Partition function of an Ising spin glass on a preferential-attachment graph

Spins σ = ±1 on sites a to k have H = −ΣJσσ′ over 18 bonds.
J = 1: ac, bc, bg, bh, bi, bj, cd, ce, cf, cg, ci, dk, ef, eh, ij
J = −1: ad, be, ek
Bound ln Z at kT = 2.

Bounds are rounded outwards (lower ones down, upper ones up), and the gaps between them come from the printed numbers.

As a trial state, keep only the tree ad, bc, bi, cf, cg, dk, ef, eh, ek, ij. Correlations multiply along it, with t = tanh(1/2) = 0.4621, so the other bonds' J⟨σσ⟩ are: ac via dkef, t⁵; be via cf, −t³; bg via c, t²; bh via cfe, t⁴; bj via i, t²; cd via fek, −t⁴; ce via f, t²; ci via b, t². Gibbs–Bogoliubov adds (4t² − t³ + t⁵)/T to 11 ln 2 + 10 ln cosh(1/2), so ln Z ≥ 9.214. Retuning the tree's correlations gives 9.521, with bi moving most, to 0.86.

If a random tree contains each bond with probability ρ, then H is the mean of tree models with couplings J/ρ, and convexity bounds ln Z from above. With the two trees
ac, bi, bj, cd, ce, cf, cg, ci, dk, eh
ad, bc, be, bg, bh, ci, dk, ef, ek, ij
equally likely, ln Z ≤ 11 ln 2 + 8 ln cosh(1) + 2 ln cosh(1/2) ≤ 11.336. Over all 3,168 spanning trees, ρ is the effective resistance: it runs from 15/44 on bc to 119/176 on dk. That gives 11.292.

Any n sites can hold Σρ ≤ n − 1, and within that limit the best ρ evens out |J|/ρ. Taking the densest part each time, and then contracting it, gives the bonds among b, c, e, f, g, h, i, j, with Σ|J| = 13 for seven tree bonds; then ac, ad, cd, dk, ek, with Σ|J| = 5 for three tree bonds. So ln Z ≤ 11 ln 2 + 7 ln cosh(13/14) + 3 ln cosh(5/6) ≤ 11.228, whatever the signs.

Splitting Z by the relative signs of some spins merges them into one, which feels the sum of their fields. Each line bounds one branch's ln Z with its own best ρ, after any constant ΣJσσ′/T among the merged spins.
b = c: field a + d + f + 2g + h + 2i + j; 1/2 + 10 ln 2 + 3 ln cosh(1) + 6 ln cosh(3/4) ≤ 10.2825
b = −c: field −a − d − 2e − f + h + j; −1/2 + 10 ln 2 + 3 ln cosh(1) + 3 ln cosh(5/6) + 2 ln cosh(1/2) ≤ 8.9127
b = c = a: field f + 2g + h + 2i + j; 1 + 9 ln 2 + 3 ln cosh(1) + 3 ln cosh(2/3) + 2 ln cosh(1/2) ≤ 9.4024
b = c = −a: field 2d + f + 2g + h + 2i + j; 9 ln 2 + 4 ln cosh(1) + 4 ln cosh(3/4) ≤ 9.0066
b = −c = a: field −2d − 2e − f + h + j; −1 + 9 ln 2 + 5 ln cosh(1) + 2 ln cosh(1/2) ≤ 7.6475
b = −c = −a: field −2e − f + h + j; 9 ln 2 + 3 ln cosh(1) + 4 ln cosh(1/2) ≤ 8.0202
b = c = a = e: field 2f + 2g + 2h + 2i + j − k; 1 + 8 ln 2 + 5 ln cosh(1) + 2 ln cosh(1/2) ≤ 8.95432
b = c = a = −e: field 2g + 2i + j + k; 1 + 8 ln 2 + 3 ln cosh(1) + 2 ln cosh(1/2) ≤ 8.08675
b = c = −a = e: field 2d + 2f + 2g + 2h + 2i + j − k; 8 ln 2 + 7 ln cosh(1) ≤ 8.58165
b = c = −a = −e: field 2d + 2g + 2i + j + k; 8 ln 2 + 5 ln cosh(1) ≤ 7.71409
b = −c = a = e: field −2d + 2h + j − k; −2 + 8 ln 2 + 3 ln cosh(1) + 2 ln cosh(1/2) ≤ 5.08675
b = −c = a = −e: field −2d − 2f + j + k; 8 ln 2 + 3 ln cosh(1) + 2 ln cosh(1/2) ≤ 7.08675
b = −c = −a = e: field 2h + j − k; −1 + 8 ln 2 + ln cosh(1) + 4 ln cosh(1/2) ≤ 5.45942
b = −c = −a = −e: field −2f + j + k; 1 + 8 ln 2 + ln cosh(1) + 4 ln cosh(1/2) ≤ 7.45942
The table sums Z over these branches and those of further splits, giving each its own retuned tree for the lower bound. The spins are picked greedily for the upper bound, in an untimed search. Gaps are relative to ln Z − 11 ln 2, which by enumeration is 2.231.
spins merged | ln Z ≥ | ln Z ≤ | gap | time
bc | 9.617 | 10.509 | 40% | 0.09 s
bca | 9.714 | 10.143 | 19% | 0.1 s
bcae | 9.822 | 9.994 | 7.7% | 0.2 s
bcaed | 9.836 | 9.892 | 2.5% | 0.2 s
bcaedi | 9.855 | 9.856 | 0.045% | 0.06 s

Of seven rings of 3 bonds, acd, bce and beh are frustrated; of seven rings of 4 bonds, bcfe, becg, beci and cdke are frustrated. Enumeration gives the levels −14 (×2), −12 (×8), −10 (×28), −8 (×60), … and ln Z = 9.856. Bethe's choice ρ = 1 gives 9.787, which the bounds already show to be too low. At other temperatures, without branching, ln Z is bounded as follows.
T | tree ≥ | exact | reweighted ≤
8 | 7.71 | 7.77 | 7.88
4 | 8.01 | 8.19 | 8.61
1 | 15.09 | 15.34 | 18.97
1/2 | 28.73 | 28.77 | 36.71